Rabi model: which of two sectors lies lower

A doublet (σz = ±1, σ₊ = σ₋† = |↑⟩⟨↓|) couples to an untruncated oscillator a. In units of a's quantum,
H = a†a + 0.1σz + 1.5(a + a†)(σ₊ + σ₋).
E₁ is the lowest energy among the states that H connects to |0,↓⟩ (no quanta), and E₂ the same for |0,↑⟩. Enclose E₂ − E₁.

Bounds are rounded outwards (lower ones down, upper ones up), and pivots are rounded down. Gaps come from the printed numbers.

First sector. aσ₊ annihilates |0,↓⟩, and a†σ₊ and a†σ₋ alternately generate |0,↓⟩, |1,↑⟩, |2,↓⟩, |3,↑⟩, |4,↓⟩, …. In this chain d(n) = ⟨n|H|n⟩ and β(n) = ⟨n−1|H|n⟩², counting sites from 0.
|2j,↓⟩: d(2j) = 2j − 0.1, β(2j) = 2.25(2j).
|2j+1,↑⟩: d(2j+1) = (2j+1) + 0.1 = 2j + 1.1, β(2j+1) = 2.25(2j+1).
Thus d = −0.1, 1.1, 1.9, 3.1, 3.9, 5.1, 5.9, 7.1, … and β = 0, 2.25, 4.5, 6.75, 9, 11.25, 13.5, 15.75, ….

Second sector. aσ₋ annihilates |0,↑⟩, and a†σ₋ and a†σ₊ alternately generate |0,↑⟩, |1,↓⟩, |2,↑⟩, |3,↓⟩, |4,↑⟩, ….
|2j,↑⟩: d(2j) = 2j + 0.1, β(2j) = 2.25(2j).
|2j+1,↓⟩: d(2j+1) = (2j+1) − 0.1 = 2j + 0.9, β(2j+1) = 2.25(2j+1).
Thus d = 0.1, 0.9, 2.1, 2.9, 4.1, 4.9, 6.1, 6.9, … and β = 0, 2.25, 4.5, 6.75, 9, 11.25, 13.5, 15.75, ….

In the first sector, ψ = (64, −92, 100, −85, 65, −43, 26, −15, 8, −4, 2, −1) has Σψ² = 36845 and Σdψ² = −409.6 + 9310.4 + 19000 + 22397.5 + 16477.5 + 9429.9 + 3988.4 + 1597.5 + 505.6 + 145.6 + 39.6 + 11.1 = 82493.5, and the links subtract 2(Σ|ψ(n−1)ψ(n)|√β(n)) ≥ 165476.1, so ⟨H⟩ ≤ (82493.5 − 165476.1)/36845 ≤ −2.2522. For any weight q > 0, a link can lower the energy by at most qψ(n)² + (β/q)ψ(n−1)², by a completed square. So H ≥ diag R, with R(n) = d(n) − q(n) − β(n+1)/q(n+1) and q(0) = 0. In the second sector, q(2j) = 0.9(2j) and q(2j+1) = 0.9(2j+1) give
R(2j) = 2j + 0.1 − 0.9(2j) − 2.5 = 0.2j − 2.4,
R(2j+1) = 2j + 0.9 − 0.9(2j+1) − 2.5 = 0.2j − 2.5.
Beyond site 11, R(n) ≥ R(13) = −1.3 ≥ x = −2.2503, so there the pivots of H − x, eliminated inwards by p(n) = d(n) − x − β(n+1)/p(n+1), are at least q(n). From q(12) = 10.8, rounding down:
p(11): 13.1503 − 27/10.8 → 10.6503
p(10): 12.3503 − 24.75/10.6503 → 10.0264
p(9): 11.1503 − 22.5/10.0264 → 8.9062
p(8): 10.3503 − 20.25/8.9062 → 8.0766
p(7): 9.1503 − 18/8.0766 → 6.9216
p(6): 8.3503 − 15.75/6.9216 → 6.0748
p(5): 7.1503 − 13.5/6.0748 → 4.928
p(4): 6.3503 − 11.25/4.928 → 4.0674
p(3): 5.1503 − 9/4.0674 → 2.9375
p(2): 4.3503 − 6.75/2.9375 → 2.0524
p(1): 3.1503 − 4.5/2.0524 → 0.9577
p(0): 2.3503 − 2.25/0.9577 → 0.0009
All are positive, so E₂ ≥ −2.2503 > −2.2522 ≥ E₁.

Conversely, for E₂, ψ = (62, −97, 100, −88, 65, −44, 27, −15, 8, −4, 2, −1) has Σψ² = 38197 and Σdψ² = 384.4 + 8468.1 + 21000 + 22457.6 + 17322.5 + 9486.4 + 4446.9 + 1552.5 + 518.4 + 142.4 + 40.4 + 10.9 = 85830.5, and the links subtract 2(Σ|ψ(n−1)ψ(n)|√β(n)) ≥ 171773.8, so ⟨H⟩ ≤ (85830.5 − 171773.8)/38197 ≤ −2.25. For E₁, q(2j) = 0.9(2j) and q(2j+1) = 0.9(2j+1) give
R(2j) = 2j − 0.1 − 0.9(2j) − 2.5 = 0.2j − 2.6,
R(2j+1) = 2j + 1.1 − 0.9(2j+1) − 2.5 = 0.2j − 2.3.
Beyond site 11, R(n) ≥ R(12) = −1.4 ≥ x = −2.2525, and from q(12) = 10.8:
p(11): 13.3525 − 27/10.8 → 10.8525
p(10): 12.1525 − 24.75/10.8525 → 9.8719
p(9): 11.3525 − 22.5/9.8719 → 9.0733
p(8): 10.1525 − 20.25/9.0733 → 7.9206
p(7): 9.3525 − 18/7.9206 → 7.0799
p(6): 8.1525 − 15.75/7.0799 → 5.9278
p(5): 7.3525 − 13.5/5.9278 → 5.075
p(4): 6.1525 − 11.25/5.075 → 3.9357
p(3): 5.3525 − 9/3.9357 → 3.0657
p(2): 4.1525 − 6.75/3.0657 → 1.9507
p(1): 3.3525 − 4.5/1.9507 → 1.0456
p(0): 2.1525 − 2.25/1.0456 → 0.0006
Hence 0.0019 ≤ E₂ − E₁ ≤ −2.25 + 2.2525 = 0.0025.

With more digits, and the two gaps' sum relative to the splitting of about 0.00223:
last site kept | E₁ | E₂ | both gaps/splitting | decided | time
1 | [−2.40, −1.11] | [−2.48, −1.05] | 1220 | no | 8 ms
3 | [−2.31, −1.93] | [−2.33, −1.92] | 354 | no | 6 ms
6 | [−2.259, −2.225] | [−2.255, −2.223] | 30 | no | 6 ms
10 | [−2.25242, −2.25222] | [−2.25019, −2.24999] | 0.18 | yes | 10 ms
14 | [−2.25239144, −2.25239121] | [−2.25016354, −2.25016331] | 2.1e-4 | yes | 10 ms
So 0.00222767 ≤ E₂ − E₁ ≤ 0.00222813 from the last row, against 0.2 without the coupling. The last row's upper states have ⟨a†a⟩ ≈ 2.24 and ⟨σz⟩ ≈ −0.037, against ⟨a†a⟩ ≈ 2.26 and ⟨σz⟩ ≈ −0.014 (uncertified).

With the couplings scaled by λ:
λ | E₂ − E₁
0.25 | [0.150, 0.151]
0.5 | [0.0647, 0.0648]
0.75 | [0.0159, 0.0160]
1 | [0.00222, 0.00223]
1.25 | [0.000177, 0.000178]
1.5 | [0.00000802, 0.00000803]
2 | [0.0000000020, 0.0000000040]